Contact forces on a line: energy bounds for AAABC with masses 6 : 1 : 2

Particles on a continuous line, at zero total momentum, have H = Σpᵢ²/2mᵢ − Σgᵢⱼ δ(xᵢ − xⱼ), with ħ = 1, masses m_A = 6, m_B = 1 and m_C = 2, and couplings g_AA = 3, g_AB = 1, g_AC = 2 and g_BC = 3. Like particles are bosons. Bound the bottom E of the spectrum of AAABC, and test its stability.

Bounds given as decimals are rounded outwards (lower ones down, upper ones up), and decimal values of ε down. Percentages come from the printed numbers.

Pairs. If the kinetic energy is shared out as Σaᵢⱼpᵢⱼ², with pᵢⱼ conjugate to xᵢ − xⱼ, each attractive pair contributes at least −g²/4a. With μ the reduced mass, the naive a = 1/(8μ) drops the pairs' overall motion, and Hall and Post's a = (mᵢ + mⱼ)/(2μΣm) does not. Their optimized version also mixes spectators' momenta into each pᵢⱼ (particles are numbered alphabetically). Percentages are gaps to the best upper bound, relative to its size.
The attractive pairs AA, AB, AC and BC get a = (1/24, 7/48, 1/12, 3/16) and E ≥ 3 × (−54) + 3 × (−12/7) + 3 × (−12) − 12 = −1506/7 (143%), or a = (2/21, 7/36, 8/63, 3/28) and E ≥ 3 × (−189/8) + 3 × (−9/7) + 3 × (−63/8) − 21 = −1671/14 (35%). With p₁₂ = (p₁ − p₂)/2, p₁₄ = (p₁ − p₄)/2 + (4/9)(p₂ + p₃) + (29/72)p₅, p₁₅ = (p₁ − p₅)/2 + (7/22)(p₂ + p₃) + (2/11)p₄ and p₄₅ = (p₄ − p₅)/2 − (5/16)(p₁ + p₂ + p₃), the shares can be a = (0.10562, 0.10675, 0.11439, 0.32943), rounded down, and E ≥ −104.00 (17%).

Orderings. Cut space into the orderings of the particles, and split each contact's g into shares y and y′ for the two orderings that meet there. In one ordering, give the particles numbers u that step up by y from left to right. Completing the squares |∂ᵢΨ + 2mᵢuᵢΨ|², with Σmu shifted to 0, absorbs those shares and leaves the energy ε = −2[Σmu² − (Σmu)²/Σm], so E ≥ min ε. One choice is y = g/2. Another is Barta's, 2mᵢuᵢ = −∂ᵢ ln ψ for ψ = exp(−Σκᵢⱼ|xᵢ − xⱼ|) with κ = μg, and then ε is ψ's local energy. Mirror images are counted together.
Here κ = 9 (AA), 6/7 (AB), 3 (AC) and 2 (BC).
ordering | ε for y = g/2 | 2mu from ψ | its ε
AAABC | −723/7 | −153/7, −27/7, 99/7, 4/7, 11 | −8637/98
AAACB | −723/7 | −153/7, −27/7, 99/7, 7, 32/7 | −7881/98
AABAC | −387/7 | −153/7, −27/7, −8/7, 111/7, 11 | −9105/98
AABCA | −939/7 | −153/7, −27/7, −8/7, 5, 153/7 | −8601/98
AACAB | −603/7 | −153/7, −27/7, 1, 141/7, 32/7 | −8385/98
AACBA | −939/7 | −153/7, −27/7, 1, 20/7, 153/7 | −8349/98
ABAAC | −414/7 | −153/7, −20/7, −15/7, 111/7, 11 | −9357/98
ABACA | −414/7 | −153/7, −20/7, −15/7, 5, 153/7 | −8853/98
ACAAB | −603/7 | −153/7, −5, 15/7, 141/7, 32/7 | −8889/98
BAAAC | −603/7 | −32/7, −141/7, −15/7, 111/7, 11 | −9393/98
Halving is limited by AABCA, where u = (0, 3/2, 2, 7/2, 9/2) and E ≥ −2[327/2 − 45²/21] = −939/7 (51%). Barta's choice is limited by BAAAC, and gives E ≥ −9393/98 (8.1%).

Best shares. Maximizing min ε, with y + y′ ≥ g at each contact, is a convex problem, whose solution is rounded here. The last column compares its multipliers with the orderings' probabilities in the best one-term trial state, each rounded so that they add up to 1.
ordering | y | ε | probability
AAABC | 1.5, 1.5, −0.653, 2.236 | −88.78 | 0.108 / 0.107
AAACB | 1.5, 1.5, 0.817, 0.764 | −88.80 | 0.218 / 0.251
AABAC | 1.5, −0.047, 1.653, 1.345 | −88.78 | 0.049 / 0.048
AABCA | 1.5, −0.223, 1.746, 0.655 | −88.78 | 0.024 / 0.024
AACAB | 1.5, 0.843, 1.183, 0.725 | −88.75 | 0.116 / 0.121
AACBA | 1.5, 0.667, 1.254, 0.275 | −88.78 | 0.025 / 0.026
ABAAC | 0.528, 1.047, 1.5, 1.303 | −88.78 | 0.053 / 0.050
ABACA | 0.378, 1.223, 1.333, 0.697 | −88.78 | 0.025 / 0.025
ACAAB | 0.852, 1.157, 1.5, 0.622 | −88.79 | 0.118 / 0.116
BAAAC | 0.472, 1.5, 1.5, 1.148 | −88.78 | 0.264 / 0.232
So E ≥ −88.80, and with six decimals in y, E ≥ −88.776 (0.11%, 0.1 s).

Upper bounds. The state exp(−Σ c × gap between neighbours) is continuous if each rate c depends only on the two groups that the gap separates, and an ordering then has weight Π1/c, as does its mirror image.
Barta's ψ has c = 153/7 (A|AABC), 32/7 (B|AAAC), 11 (C|AAAB), 180/7 (AA|ABC), 173/7 (AB|AAC), 188/7 (AC|AAB) and 81/7 (BC|AAA), and the weighted mean of its ε gives E ≤ −88.44. Rates (22, 4.7, 11, 26, 25, 27, 12) give −88.509, and a sum of six such terms gives −88.679 (4.1 s).

Result. The same method bounds the fragments, whose energies are the break-up thresholds. For the whole cluster, −88.776 ≤ E ≤ −88.679. The thresholds obey E(AAAC) ≥ −76.500, E(AAAB) ≥ −57.762, E(AAA) + E(BC) ≥ −57.000 and E(AABC) ≥ −32.235, and the rest are no lower than the last, so AAABC is stable by at least 12.